Ground-state bootstrap of an anharmonic well in a magnetic field

A spinless particle of unit mass and charge moves in ℝ², with ħ = 1, in a uniform field B = 0.5 across the plane. H = ½(p − A)² + V, with A = ½B(−y, x) and
  V = −x² + x⁴ − y² + y⁴ − 0.5x²y² + 2y.
Bound the ground energy E₀ on both sides.

Bounds, including those on V and trial energies, are rounded outwards (lower ones down, upper ones up). Widths, growth factors and percentages come from the printed numbers, and keep two significant digits.

Expanded,
  H = 0.5p_x² + 0.5p_y² − 0.25xp_y + 0.25yp_x + x⁴ − 0.5x²y² + y⁴ − 0.96875x² − 0.96875y² + 2y.
Means are averaged over the symmetry x → −x with complex conjugation. The equations of motion are
  i[H, x] = p_x + 0.25y
  i[H, y] = p_y − 0.25x
  i[H, p_x] = 0.25p_y − 4x³ + xy² + 1.9375x
  i[H, p_y] = −0.25p_x + x²y − 4y³ + 1.9375y − 2
and stationarity gives
  O = x: ⟨p_x⟩ + 0.25⟨y⟩ = 0
  O = p_y: (−4⟨p_x⟩ + 16⟨x²y⟩ − 64⟨y³⟩ + 31⟨y⟩ − 32)/16 = 0
  O = xy: ⟨xp_y⟩ + ⟨yp_x⟩ − 0.25⟨x²⟩ + 0.25⟨y²⟩ = 0
  O = xp_x: (16⟨p_x²⟩ + 4⟨xp_y⟩ + 4⟨yp_x⟩ − 64⟨x⁴⟩ + 16⟨x²y²⟩ + 31⟨x²⟩)/16 = 0
  O = yp_y: (16⟨p_y²⟩ − 4⟨xp_y⟩ − 4⟨yp_x⟩ + 16⟨x²y²⟩ − 64⟨y⁴⟩ + 31⟨y²⟩ − 32⟨y⟩)/16 = 0
No operator lowers the ground energy, so ⟨O†[H, O]⟩ ≥ 0:
  O = x − iy: −⟨xp_y⟩ + ⟨yp_x⟩ + 0.25⟨x²⟩ + 0.25⟨y²⟩ + 1 ≥ 0
  O = p_x + ip_y: (−4⟨p_x²⟩ − 4⟨p_y²⟩ + 64⟨x³p_y⟩ + 16⟨x²yp_x⟩ − 16⟨xy²p_y⟩ − 64⟨y³p_x⟩ − 31⟨xp_y⟩ + 31⟨yp_x⟩ − 32⟨p_x⟩ + 88⟨x²⟩ + 88⟨y²⟩ − 31)/16 ≥ 0
  O = p_x − ip_y: (4⟨p_x²⟩ + 4⟨p_y²⟩ − 64⟨x³p_y⟩ − 16⟨x²yp_x⟩ + 16⟨xy²p_y⟩ + 64⟨y³p_x⟩ + 31⟨xp_y⟩ − 31⟨yp_x⟩ + 32⟨p_x⟩ + 88⟨x²⟩ + 88⟨y²⟩ − 31)/16 ≥ 0
  O = p_x − ix: (−32⟨p_x²⟩ + 8⟨xp_y⟩ − 8⟨yp_x⟩ − 128⟨x⁴⟩ + 32⟨x²y²⟩ + 254⟨x²⟩ − 16⟨y²⟩ − 15)/32 ≥ 0
  O = p_y − iy: (−32⟨p_y²⟩ + 8⟨xp_y⟩ − 8⟨yp_x⟩ + 32⟨x²y²⟩ − 128⟨y⁴⟩ − 16⟨x²⟩ + 254⟨y²⟩ − 64⟨y⟩ − 15)/32 ≥ 0
Products of x and p are Weyl-ordered.

The lowest Landau level and V ≥ −2.593, which a sum of squares proves, give E₀ ≥ −2.343. With mixed moments, H equals −0.97 + v†Gv, where the positive pivots of G's Gaussian elimination show that it is a sum of squares:
  v = (ip_y, p_x, y², x², y, ix, 1), G = [0.5, 0.078, −0.65, 0.162, 0.18, −0.125, 0.595; 0.078, 0.5, 0, 0, 0.125, −0.316, 0; −0.65, 0, 1, −0.25, 0, 0.101, −0.708; 0.162, 0, −0.25, 1, 0, −0.025, −0.593; 0.18, 0.125, 0, 0, 0.44725, −0.104, 0.35; −0.125, −0.316, 0.101, −0.025, −0.104, 0.21725, −0.092; 0.595, 0, −0.708, −0.593, 0.35, −0.092, 1.466], pivots ≈ 0.50, 0.49, 0.13, 0.94, 0.022, 0.0058, 0.038
So E₀ ≥ −0.97.

By themselves, squares O†O with O above weight 2 add nothing, since their leading terms can't cancel. They count in the rows that impose both ⟨O†O⟩ ≥ 0 and ⟨O†[H, O]⟩ ≥ 0. The weights are 1 for x and y and 2 for each momentum. The table has the least and greatest ⟨H⟩ that the constraints allow, for all O up to a weight, from exactly checked semidefinite duals. The width between them is relative to E₀ − min V ≈ 2.20.

constraints | free moments | lower | upper | width | seconds
squares only | 16 | −0.93 | none | — | 0.02
both, weight 2 | 13 | −0.93 | 1.11 | 0.93 | 0.05
both, weight 3 | 27 | −0.418 | −0.22 | 0.090 | 0.1
both, weight 4 | 43 | −0.39754 | −0.385 | 0.0057 | 0.5
both, weight 5 | 70 | −0.3973143 | −0.397255 | 2.7×10⁻⁵ | 3
both, weight 6 | 99 | −0.39731272 | −0.39731233 | 1.8×10⁻⁷ | 12

A trial state with 46 oscillator states a mode gives E₀ ≤ −0.39731268. With constraints left out at weight 4, each bound's distance from the opposite end of the best interval, [−0.39731272, −0.39731268], grows by the factor in brackets:

restriction | lower | upper
momenta appear in no product | −0.427 (×130) | 1.06 (×120)
no product of two momenta | −0.3989 (×7.0) | −0.381 (×1.3)
no O above weight 2 mixes variables | −0.4016 (×19) | −0.352 (×3.7)
⟨O†[H, O]⟩ ≥ 0 only to weight 3, stationarity kept | −0.417 (×87) | −0.22 (×14)
⟨O†O⟩ only to weight 3 | −0.412 (×65) | −0.29 (×8.7)

With ⟨H⟩ at most the trial state's energy, the constraints bound other means, beside uncertified values.

mean of | certified at weight 4 | an optimum with squares only
L = xp_y − yp_x | [0.1942, 0.1955] | 0.28
x² + y² | [1.3197, 1.3234] | 1.73
y | [−0.8156, −0.8142] | −0.85
x² − y² | [−0.4173, −0.4149] | −0.091
(x² + y²)² | [2.5938, 2.6038] | 3.54

The trial states (x + iy)ᵐ exp(−(x² + y²)/4v) have energies
  m = 0: 0.25/v − 1.9375v + 5.5v² ≤ 0.710 at v = 0.36
  m = 1: 0.5/v − 0.25 − 3.875v + 16.5v² ≤ 1.739 at v = 0.29
At B = 0, weight 4 and a trial state put the ground energy in [−0.41458, −0.41434], so the diamagnetic shift is in [0.017027, 0.017268]. Keeping the zero-field state adds B²⟨x² + y²⟩/8 ≈ 0.0413, which is 140% above the shift's upper bound. In other fields, at weight 4:

B | E₀ | ⟨xp_y − yp_x⟩
0.25 | [−0.411, −0.398] | [0.0949, 0.0995]
0.75 | [−0.377, −0.364] | [0.2906, 0.2987]
1 | [−0.348, −0.335] | [0.3922, 0.4020]